Onsager's bound for 53 line charges in a round harmonic trap

53 classical line charges (or point vortices) move in a plane: 50 of kind A (charge q = 1, stiffness s = 1) and 3 of kind B (charge q = 2, stiffness s = 8). A pair at distance r has the energy −qq′ ln r, and the trap gives each particle qsρ²/2, where ρ is its distance from the centre. Enclose the lowest energy E₀.

Bounds are rounded outwards (lower ones down, upper ones up). Percentage gaps come from the printed bounds.

Onsager's idea is to smear each charge over a disc of radius a. By Newton's theorem that can only lower the repulsions, and it adds the self-energy q²(1/8 − ½ ln a). The result is a charged fluid, whose energy is convex in its density, so it can't lie below the fluid's equilibrium.

The fluid. A layer that encloses the charge y balances at ρ² = y/s, and adds (y/2)(1 − ln(y/s)) per unit charge, whose integral is y²(3/8 − ¼ ln(y/s)). Stiffer kinds lie inside, with empty gaps between them.
kind | y | ρ | energy
B | 0 to 6 | 0 to 0.866 | 16.089
A | 6 to 56 | 2.449 to 7.483 | −1977.250
The total is −1961.161.

Smearing also raises a particle's trap energy by (1/4)qsa². The two costs are least at a² = q/s, when the disc has the fluid's density, and then total q²(3/8 − ½ ln a). The table uses the unrounded a.
kind | a | cost each | cost in all
A | 1 | 0.375 | 18.750
B | 0.5 | 2.88629 | 8.659
Subtracting 27.409 gives E₀ ≥ −1988.570.

The best of 300 numerical descents gives −1988.570 ≤ E₀ ≤ −1988.039. Its particles lie at these ρ:
kind | fluid | crystal | 2a | median distance to the nearest particle of any kind
A | 2.45–7.48 | 11 at 3.29–3.36, 17 at 4.94–5.11, 22 at 6.64–6.71 | 2.00 | 1.75
B | 0.00–0.87 | 3 at 0.50 | 1.00 | 0.87

Overlapping discs account for 7.5% of the gap (uncertified, from unrounded values): 88 AA pairs within 2.00, the closest at 1.70 (5.3%) and 3 BB pairs within 1.00, the closest at 0.87 (2.2%). The rest is the smeared crystal's energy above the fluid's. Relative to Σq² = 62, the gap is 0.86%. Other shapes, each at its best size, do no better:
smearing | lower bound | gap
hollow rings | −1991.57 | 5.7%
Gaussian clouds | −1989.77 | 2.8%
discs of one radius, 0.795 | −1991.51 | 5.6%